Covering a molecule with small reduced density matrices: 8 electrons in 7 orbitals of cysteine with its C2–C3 bond stretched to 2.30 Å

Cysteine (C₃H₇NO₂S, SMILES SCC(N)C(=O)O, with its heavy atoms numbered from the left), with its C2–C3 bond stretched from 1.53 to 2.30 Å. Bond lengths in Å: C3–N 1.44; C2–H9 1.09. We keep 8 electrons in 7 localized RHF/6-31G orbitals, and freeze the other 56. Filled in the mean field: 1 = σ(C3–N), 2 = σ(C2–C3), 3 = σ(C2–H9), 4 = sp(N). Empty: 5 = σ*(C2–C3), 6 = σ*(C2–H9), 7 = σ*(C3–N).

H = Σ h_pq E_pq + ½ Σ (pq|rs)(E_pq E_rs − δ_qr E_ps), where E_pq = a_p†a_q + b_p†b_q, and a and b annihilate up and down electrons. Our bounds are for this finite model, defined by these rounded integrals, with h_pq = h_qp, (pq|rs) = (qp|rs) = (rs|pq) and all others zero. Repulsion integrals under 12 were replaced by their mean field. All energies are in millihartree.
h11 = −3595, h22 = −2735, h33 = −2716, h44 = −2938, h55 = −2517, h66 = −1802, h77 = −2596, h12 = −72, h13 = 6, h14 = −117, h15 = 37, h17 = 117, h23 = −71, h24 = −30, h25 = 114, h26 = −38, h27 = −88, h34 = 2, h35 = −47, h36 = −193, h45 = −22, h47 = 73, h56 = −32, h57 = 77, h67 = 12
(11|11) = 737, (11|22) = 338, (11|33) = 170, (11|44) = 518, (11|55) = 352, (11|66) = 169, (11|77) = 672, (22|22) = 478, (22|33) = 338, (22|44) = 240, (22|55) = 467, (22|66) = 329, (22|77) = 351, (33|33) = 696, (33|44) = 146, (33|55) = 367, (33|66) = 637, (33|77) = 176, (44|44) = 705, (44|55) = 248, (44|66) = 146, (44|77) = 507, (55|55) = 492, (55|66) = 359, (55|77) = 369, (66|66) = 636, (66|77) = 173, (77|77) = 667
(12|12) = 13, (14|14) = 38, (15|15) = 15, (17|17) = 171, (23|23) = 17, (25|25) = 153, (26|26) = 14, (27|27) = 15, (35|35) = 22, (36|36) = 157, (47|47) = 30, (56|56) = 18, (57|57) = 20
(11|17) = −39, (11|24) = 14, (11|25) = −115, (11|27) = 25, (11|36) = 19, (11|45) = 16, (11|47) = −31, (11|57) = −15, (22|12) = 16, (22|15) = −20, (22|17) = 65, (22|23) = 23, (22|25) = −13, (22|35) = 23, (22|36) = 62, (22|45) = −16, (22|47) = −13, (33|15) = −12, (33|17) = 19, (33|24) = −13, (33|25) = 117, (33|26) = 27, (33|45) = −18, (44|14) = 38, (44|15) = 13, (44|17) = −136, (44|25) = −50, (44|27) = 19, (44|36) = 16, (44|45) = 45, (44|57) = −18, (55|12) = 13, (55|15) = −17, (55|17) = 69, (55|23) = 18, (55|35) = 18, (55|36) = 80, (55|45) = −17, (55|47) = −14, (66|15) = −12, (66|17) = 17, (66|24) = −12, (66|25) = 115, (66|26) = 23, (66|36) = −18, (66|45) = −17, (77|17) = −21, (77|24) = 12, (77|25) = −125, (77|27) = 17, (77|36) = 18, (77|45) = 15, (77|47) = −24
(12|15) = −12, (12|57) = −13, (14|17) = −14, (14|47) = −25, (15|57) = 14, (17|25) = −42, (17|45) = −20, (23|35) = 19, (23|36) = 16, (23|56) = 12, (24|25) = −12, (25|36) = 41, (26|36) = −13, (26|56) = 14, (27|57) = −16, (35|56) = 16

We want to raise a lower bound on the energy E of the lowest singlet by treating small clusters of orbitals exactly. Which clusters should they be, and how much does it matter that they agree where they overlap? The variational 2-RDM (two-electron reduced density matrix) lower bound, or bootstrap, is a semidefinite program. Its unknowns are the one- and two-body moments (expectation values), and it minimizes ⟨H⟩ under conditions that the true state meets. The moments that it finds, the minimizer, need not be those of any state. They can be taken real, and averaged over spin rotations. We start with the sum rules ⟨N⟩ = 8, ⟨E_pq N⟩ = 8⟨E_pq⟩ and ⟨S²⟩ = 0, and with ⟨O†O⟩ ≥ 0 for every O that removes two electrons (the P condition), adds two (Q) or moves one (G). At each step we try several further conditions, and keep the cheapest that gains at least half as much as the best.

For orbital 1, say, α1 = a1†a1, β1 = b1†b1, α1′ = 1 − α1, n1 = E11, m1 = 2 − n1, S1 is its spin, and z1, s1 and d1 project on zero, single and double occupation. A configuration lists the number of electrons in each orbital. The upper bound comes from a truncated configuration-interaction (CI) trial state, here multireference CISD (up to two electrons moved from 2222000, 2022200 or 2202020), at −14558.933. Its main configurations, with their weights rounded down, are 2222000 93.4%, 2022200 4.5%, 2202020 0.73%, 0222002 0.66%, 2112110 0.15%, 1122101 0.14%. We build several such states with the help of full CI, which is affordable here, and pick one with a small error. Full CI also guides the search, by showing how much is left to gain. Numbers are computed in floating point unless they are called proved. Proved bounds are rounded outwards. Unproved energies and gains can be off by 1 in their last digit, as we round them so that they add up. Working uses the printed numbers, an expectation value given without working uses the unrounded moments, and a 0 may be a small number rounded.

Step 1. P, Q and G give −14561.097, which leaves a gap of 2.164. We show a few of the moments, rounded, in units of 10⁻⁴. We mostly pick ones that differ a lot from the trial state's, or that a test below depends on.
moment | meaning | trial state | minimizer
z3 | σ(C2–H9) empty | 79 | 87
m3n6 | holes in σ(C2–H9) times electrons in σ*(C2–H9) | 333 | 360
m3n7 | holes in σ(C2–H9) times electrons in σ*(C3–N) | 3 | 311
n6n7 | electrons in σ*(C2–H9) times electrons in σ*(C3–N) | 3 | 311
S2·S3 | spin correlation of σ(C2–C3) and σ(C2–H9) | −4 | −8
E65² | a pair from σ*(C2–C3) to σ*(C2–H9) | 44 | 127
E62E53 | electrons from σ(C2–C3) to σ*(C2–H9) and from σ(C2–H9) to σ*(C2–C3) | 298 | 51
Against the trial state, the minimizer changes the terms of H that move no electrons by +3.12. Among the others, it saves most on moving two electrons from σ(C2–C3) and σ(C2–H9) to σ*(C2–C3) and σ*(C2–H9) (−0.89), then two electrons from σ(C3–N) and σ(C2–C3) to σ*(C2–C3) and σ*(C3–N) (−0.68), then a pair from σ(C2–H9) to σ*(C2–C3) (−0.63).
With K = n5 + n6 + n7 electrons excited, ⟨K(K − 1)⟩/⟨K⟩ would be 1 for double excitations alone. It is 1.05 in the trial state and 1.66 in the minimizer, whose excitations come in larger bunches.

Erdahl's T1 condition is ⟨O†O + OO†⟩ ≥ 0 for any sum O of products of three annihilators. The three-body terms cancel. T2 is like T1, but for products of a creator followed by two annihilators. The negative eigenvalues of the whole T1 matrix, over spin orbitals, add up to −1311 in those units, with most weight on products of the orbitals 337 (10%), 377 (9%), 166 (9%) and 116 (8%). Those of T2 add up to −7496, led by 6†37 (6%), 3†16 (6%), 1†37 (6%) and 7†16 (6%).

To find the numbered tests, we scan thousands of simple inequalities at the minimizer, and pick a few that it breaks, favouring short ones with a large estimated gain.

(1) This tests the amplitude for moving a pair from σ*(C2–C3) to σ*(C2–H9) with the T1 operators u = a3a6b6 and v = a3a5b5, writing (u,v) for ⟨u†v + vu†⟩.
(u,u) = ⟨α3α6β6 + α3′α6′β6′⟩ = ⟨½ m3 + d6 − ½ m3n6⟩ = ½(190) + 86 − ½(360) = 1
(v,v) = ⟨α3α5β5 + α3′α5′β5′⟩ = ⟨½ m3 + d5 − ½ m3n5⟩ = ½(190) + 482 − ½(95) = 529.5
(u,v) = ⟨a6†b6†b5a5⟩ = ⟨½ E65²⟩ = ½(127) = 63.5
For O = 12u − v, (O,O) = 144(1) + 529.5 − 24(63.5) = −850.5, which is impossible. The trial state gives 424.

(2) W = 2 S3·S6 + S2·S3 vanishes unless σ(C2–H9) has an unpaired electron. If only orbital 6 has one too, W ≥ −3/2, and if only 2 has, W ≥ −¾. If both have, W is ¾ in the quartet and −¾ ± ½√3 in the doublets. So, rounding down, W ≥ −(13/8) s3.
⟨(13/8) s3 + 2 S3·S6 + S2·S3⟩ = (13/8)(16) + 2(−12) + (−8) = −6, which is impossible. The trial state gives 3.4.

We can ask that a few orbitals have a positive reduced density matrix, with only the electron numbers and spins that the other orbitals can complete. Its higher moments are new unknowns, shared with any other condition on those orbitals.
A condition's cost is its number of Lagrange multipliers: one for an equation or inequality, and r(r + 1)/2 for each spin block with r rows, which makes 3724 for P, Q and G. Its least eigenvalue is that of its matrix at the current minimizer, in the moments' units, with a row for each distinct product of operators. Its gain is the rise in the bound when we add it and solve again. A density matrix has a row for each allowed state. Higher moments are chosen to make the least eigenvalue as large as possible, even where kept conditions share them.
We rank the small sets of orbitals by an estimate of their gain, and try the leading ones and a few others. Once we have kept two sets of four orbitals, we rank only sets of three, and try a set of four only if a test points to it or it was a runner-up in the last step.
condition | cost | least eigenvalue | gain
density matrix of {2,3,6} | 105 | −1.3 | 0.421
density matrix of {2,5,6} | 105 | −0.87 | 0.110
density matrix of {3,5,6} | 105 | −1.1 | 0.441
density matrix of {3,6,7} | 105 | −6.6 | 0.038
density matrix of {1,2,5,7} | 902 | −0.66 | 0.572
density matrix of {2,3,5,6} | 902 | −0.67 | 0.730
We keep the density matrix of {3,5,6}, and the gap falls to 1.723.

T2′ extends T2 by letting each of its two squares add its own single annihilators, on any of the same orbitals, to O. Braces limit O to some orbitals. Doublet or quartet limits O to that spin. Occupation probabilities are only the diagonal of a density matrix: each pattern of up and down electrons on the orbitals gets a nonnegative probability. Three-positivity is ⟨O†O⟩ ≥ 0 for every O with terms of degree one and three, with the three-body moments as new unknowns.
How much of that density matrix was needed? Each of these follows from it, and is tried in its place.
condition | cost | least eigenvalue | gain | part of its gain
occupation probabilities of {3,5,6} | 36 | −0.12 | 0.003 | 1%
T1 on {3,5,6} | 37 | −8.5 | 0.228 | 52%
quartet T2 on {3,5,6} | 45 | −10 | 0.120 | 27%
density matrices of {3,5}, {3,6} and {5,6} | 45 | −2.1 | 0.008 | 2%
T2′ on {3,5,6} | 606 | −17 | 0.361 | 82%
T1 on {3,5,6} plus T2′ on {3,5,6} | 643 | – | 0.363 | 82%
three-positivity on {3,5,6} | 1094 | −10 | 0.437 | 99%

Step 2.
moment | meaning | trial state | minimizer
m1n7 | holes in σ(C3–N) times electrons in σ*(C3–N) | 304 | 332
m3n7 | holes in σ(C2–H9) times electrons in σ*(C3–N) | 3 | 288
n6n7 | electrons in σ*(C2–H9) times electrons in σ*(C3–N) | 3 | 297
E21² | a pair from σ(C3–N) to σ(C2–C3) | 35 | 116
E62E53 | electrons from σ(C2–C3) to σ*(C2–H9) and from σ(C2–H9) to σ*(C2–C3) | 298 | 191
⟨K(K − 1)⟩/⟨K⟩ is 1.62, against 1.05 in the trial state.

(3) This tests the amplitude for moving a pair from σ(C3–N) to σ(C2–C3) with the T1 operators u = a1b1a7, v = a4b4a7 and w = a2b2a7.
(u,u) = ⟨α1β1α7 + α1′β1′α7′⟩ = ⟨½ n7 + z1 − ½ m1n7⟩ = ½(184) + 77 − ½(332) = 3
(v,v) = ⟨α4β4α7 + α4′β4′α7′⟩ = ⟨½ n7 + z4 − ½ m4n7⟩ = ½(184) + 5 − ½(30) = 82
(w,w) = ⟨α2β2α7 + α2′β2′α7′⟩ = ⟨½ n7 + z2 − ½ m2n7⟩ = ½(184) + 475 − ½(89) = 522.5
(u,v) = ⟨a4†b4†b1a1⟩ = ⟨½ E41²⟩ = ½(35) = 17.5
(u,w) = ⟨a2†b2†b1a1⟩ = ⟨½ E21²⟩ = ½(116) = 58
(v,w) = ⟨a4†b4†b2a2⟩ = ⟨½ E42²⟩ = ½(−14) = −7
For O = 10u − 2v − w, (O,O) = 100(3) + 4(82) + 522.5 − 40(17.5) − 20(58) + 4(−7) = −737.5, which is impossible. The trial state gives 294.

(4) This tests the amplitude for moving a pair from σ(C2–H9) to σ*(C2–H9) with the T2 operators u = E76a6 and v = E73a3.
(u,u) = ⟨½ n7 + d6 − ½ n6n7⟩ = ½(184) + 83 − ½(297) = 26.5
(v,v) = ⟨1 − m3 − ½ n7 + z3 + ½ m3n7⟩ = 10000 − 188 − ½(184) + 83 + ½(288) = 9947
(u,v) = ⟨½ E63²⟩ = ½(−1779) = −889.5
For O = 11u + v, (O,O) = 121(26.5) + 9947 + 22(−889.5) = −6415.5, which is impossible. The trial state gives 10306.

An independent density matrix keeps its higher moments to itself, which matters only if it has two or more orbitals in common with another.
condition | cost | least eigenvalue | gain if independent | gain
density matrix of {1,2,7} | 105 | −0.63 | – | 0.248
density matrix of {1,5,7} | 105 | −0.60 | – | 0.187
density matrix of {2,3,6} | 105 | −0.80 | 0.073 | 0.088
density matrix of {3,6,7} | 105 | −5.9 | 0.037 | 0.037
density matrix of {1,2,4,7} | 902 | −0.24 | – | 0.530
density matrix of {1,2,5,7} | 902 | −0.65 | – | 0.570
density matrix of {1,4,5,7} | 902 | −0.29 | – | 0.537
density matrix of {2,3,5,6} | 902 | −0.45 | 0.289 | 0.289
We keep the density matrix of {1,2,5,7}, and the gap falls to 1.153.

Step 3.
moment | meaning | trial state | minimizer
m2n6 | holes in σ(C2–C3) times electrons in σ*(C2–H9) | 39 | 81
m3n6 | holes in σ(C2–H9) times electrons in σ*(C2–H9) | 333 | 348
m3n7 | holes in σ(C2–H9) times electrons in σ*(C3–N) | 3 | 294
n6n7 | electrons in σ*(C2–H9) times electrons in σ*(C3–N) | 3 | 305
E62E53 | electrons from σ(C2–C3) to σ*(C2–H9) and from σ(C2–H9) to σ*(C2–C3) | 298 | 184
⟨K(K − 1)⟩/⟨K⟩ is 1.57, against 1.05 in the trial state.

The negative eigenvalues of T1 add up to −1052, led by 166 (11%), 337 (11%), 377 (10%) and 116 (10%). Those of T2 add up to −5681, led by 6†37 (8%), 3†16 (8%), 7†16 (8%) and 1†37 (7%).

(5) This tests the amplitude for moving two electrons from σ(C2–C3) and σ*(C2–C3) to σ(C2–H9) and σ*(C2–H9) with the T1 operators u = b2a3a6, v = a3a6b6 and w = b2a5a6.
(u,u) = ⟨β2α3α6 + β2′α3′α6′⟩ = ⟨½ n6 + ¼ m2m3 − ¼ m2n6 − ¼ m3n6 − ⅓ S2·S3 − ⅓ S2·S6 + ⅓ S3·S6⟩ = ½(187) + ¼(74) − ¼(81) − ¼(348) − ⅓(−7) − ⅓(6) + ⅓(−14) ≈ 0.4
(v,v) = ⟨α3α6β6 + α3′α6′β6′⟩ = ⟨½ m3 + d6 − ½ m3n6⟩ = ½(188) + 84 − ½(348) = 4
(w,w) = ⟨β2α5α6 + β2′α5′α6′⟩ = ⟨½ m2 − ¼ m2n5 − ¼ m2n6 + ¼ n5n6 − ⅓ S2·S5 − ⅓ S2·S6 + ⅓ S5·S6⟩ = ½(981) − ¼(1923) − ¼(81) + ¼(79) − ⅓(−23) − ⅓(6) + ⅓(−2) = 14.25
(u,v) = ⟨−b6†b2α3′ + b6†b2α6⟩ = ⟨½ E62n6 − ⅓ E62m3 + ⅙ E63E32⟩ = ½(3) − ⅓(13) + ⅙(0) ≈ −2.8
(u,w) = ⟨−a5†a3β2′ + a5†a3α6⟩ = ⟨−⅓ E53m2 + ⅙ E53n6 + ⅙ E52E23 − ⅙ E63E56⟩ = −⅓(14) + ⅙(1) + ⅙(0) − ⅙(−1) ≈ −4.3
(v,w) = ⟨a3†b6†b2a5⟩ = ⟨⅙ E32E65 + ⅓ E62E35⟩ = ⅙(−11) + ⅓(−13) ≈ −6.2
For O = 2u + 2v + w, (O,O) = 4(0.4) + 4(4) + 14.25 + 8(−2.8) + 4(−4.3) + 4(−6.2) ≈ −33, which is impossible. The trial state gives 20.6.

condition | cost | least eigenvalue | gain if independent | gain
density matrix of {1,3,6} | 105 | −6.3 | 0.031 | 0.032
density matrix of {1,5,6} | 105 | 0.26 | 0.000 | 0.000
density matrix of {1,6,7} | 105 | −6.0 | 0.033 | 0.037
density matrix of {3,6,7} | 105 | −6.4 | 0.043 | 0.043
density matrix of {1,3,6,7} | 902 | −3.5 | 0.070 | 0.071
density matrix of {1,4,5,7} | 902 | −0.08 | 0.124 | 0.131
density matrix of {2,3,5,6} | 902 | −0.47 | 0.296 | 0.316
We keep the density matrix of {2,3,5,6}, and the gap falls to 0.837.

Step 4. The unit is now 10⁻⁵.
moment | meaning | trial state | minimizer
m3n7 | holes in σ(C2–H9) times electrons in σ*(C3–N) | 26 | 2744
n6n7 | electrons in σ*(C2–H9) times electrons in σ*(C3–N) | 26 | 2859
S3·S7 | spin correlation of σ(C2–H9) and σ*(C3–N) | 0 | 60
E52E63 | electrons from σ(C2–C3) to σ*(C2–C3) and from σ(C2–H9) to σ*(C2–H9) | −7811 | −8473
E71E52 | electrons from σ(C3–N) to σ*(C3–N) and from σ(C2–C3) to σ*(C2–C3) | 7534 | 8185
Against the trial state, the minimizer changes the terms of H that move no electrons by +1.67. Among the others, it saves most on moving two electrons from σ(C3–N) and σ(C2–C3) to σ*(C2–C3) and σ*(C3–N) (−0.55), then two electrons from σ(C2–C3) and σ(C2–H9) to σ*(C2–C3) and σ*(C2–H9) (−0.54), then a pair from σ(C2–C3) to σ*(C2–C3) (−0.33).
⟨K(K − 1)⟩/⟨K⟩ is 1.48, against 1.05 in the trial state.

(6) An odd number of electrons in σ(C2–H9), σ*(C2–H9) and σ*(C3–N) leaves a net spin. With Y = m3 − n6 + n7 − 1 and T = S3 + S6 − S7, Y + 2Tz is odd, so its square is at least 1, and averaging over rotations gives 3Y² + 4T² ≥ 3.
⟨Y²⟩ = ⟨1 − m3 + 3 n6 − n7 + 2 z3 + 2 d6 + 2 d7 − 2 m3n6 + 2 m3n7 − 2 n6n7⟩ = 100000 − 1826 + 3(1825) − 1786 + 2(801) + 2(811) + 2(776) − 2(3374) + 2(2744) − 2(2859) = 99661
⟨T²⟩ = ⟨¾ s3 + ¾ s6 + ¾ s7 + 2 S3·S6 − 2 S3·S7 − 2 S6·S7⟩ = ¾(225) + ¾(203) + ¾(235) + 2(−140) − 2(60) − 2(−55) ≈ 207
⟨3Y² + 4T² − 3⟩ = 3(99661) + 4(207) − 300000 = −189, which is impossible. The trial state gives 383.

condition | cost | least eigenvalue | gain if independent | gain
density matrix of {1,3,4} | 105 | 0.18 | – | 0.000
density matrix of {1,3,6} | 105 | −53 | 0.018 | 0.018
density matrix of {1,6,7} | 105 | −53 | 0.028 | 0.032
density matrix of {3,6,7} | 105 | −58 | 0.038 | 0.041
density matrix of {1,4,5,7} | 902 | −0.64 | 0.128 | 0.136
We keep the density matrix of {1,4,5,7}, and the gap falls to 0.701.

Step 5.
moment | meaning | trial state | minimizer
m3n7 | holes in σ(C2–H9) times electrons in σ*(C3–N) | 26 | 2846
m4n6 | holes in sp(N) times electrons in σ*(C2–H9) | 2 | 263
n6n7 | electrons in σ*(C2–H9) times electrons in σ*(C3–N) | 26 | 2933
E42m3 | an electron from σ(C2–C3) to sp(N), times holes in σ(C2–H9) | 9 | −156
E52E63 | electrons from σ(C2–C3) to σ*(C2–C3) and from σ(C2–H9) to σ*(C2–H9) | −7811 | −8470
⟨K(K − 1)⟩/⟨K⟩ is 1.49, against 1.05 in the trial state.

The negative eigenvalues of T1 add up to −8038, led by 337 (13%), 377 (13%), 166 (12%) and 116 (11%). Those of T2 add up to −46224, led by 6†37 (10%), 7†16 (8%), 3†16 (8%) and 1†37 (8%).

(7) This tests the amplitude for moving an electron from σ(C2–C3) to sp(N) with the T1 operators u = a2a3a6 and v = a3a4a6.
(u,u) = ⟨α2α3α6 + α2′α3′α6′⟩ = ⟨½ n6 + ¼ m2m3 − ¼ m2n6 − ¼ m3n6 + ⅓ S2·S3 + ⅓ S2·S6 + ⅓ S3·S6⟩ = ½(1822) + ¼(410) − ¼(449) − ¼(3377) + ⅓(−50) + ⅓(21) + ⅓(−140) ≈ 0.7
(v,v) = ⟨α3α4α6 + α3′α4′α6′⟩ = ⟨½ n6 + ¼ m3m4 − ¼ m3n6 − ¼ m4n6 + ⅓ S3·S4 + ⅓ S3·S6 + ⅓ S4·S6⟩ = ½(1822) + ¼(201) − ¼(3377) − ¼(263) + ⅓(−3) + ⅓(−140) + ⅓(2) = 4.25
(u,v) = ⟨a4†a2α3′ − a4†a2α6⟩ = ⟨⅙ E42m3 − ⅙ E42n6 + ⅙ E43E32 + ⅙ E62E46⟩ = ⅙(−156) − ⅙(−107) + ⅙(−72) + ⅙(7) = −19
For O = u + v, (O,O) = 0.7 + 4.25 + 2(−19) ≈ −33, which is impossible. The trial state gives 14.8.

condition | cost | least eigenvalue | gain if independent | gain
density matrix of {1,3,7} | 105 | −53 | 0.020 | 0.020
density matrix of {1,6,7} | 105 | −56 | 0.027 | 0.030
density matrix of {2,4,7} | 105 | 0.04 | 0.000 | 0.001
density matrix of {3,6,7} | 105 | −62 | 0.032 | 0.037
density matrix of {2,3,4,6} | 902 | −1.3 | 0.057 | 0.059
We keep the density matrix of {3,6,7}, and the gap falls to 0.664.

These five additions cost 2916. Leaving out each addition in turn would lose 0.000, 0.195, 0.312, 0.132 and 0.037. So the density matrix of {3,5,6} could now be dropped. For comparison, P, Q and G would leave 1.110 with the density matrices of all triples at a cost of 3675, or 0.749 with all of T1 at a cost of 6958, or 0.168 with all of T2′ at a cost of 74781.

For the conditions that we kept, the Lagrange multipliers write H as a constant plus terms with nonnegative expectation values (a sum-of-squares certificate, too long to print). Rounding them and the trial state, checking in exact arithmetic and rounding the result outwards proves −14559.598 ≤ E ≤ −14558.932.
Evaluating the certificate in the trial state shows where the remaining gap is, rounded so as to add up: 0.023 in P, 0.029 in Q, 0.476 in G, 0.001 in the density matrix of {3,5,6}, 0.030 in the density matrix of {1,2,5,7}, 0.056 in the density matrix of {2,3,5,6}, 0.020 in the density matrix of {1,4,5,7} and 0.029 in the density matrix of {3,6,7}. Full CI gives −14559.050, so 0.117 of the gap is the trial state's own error.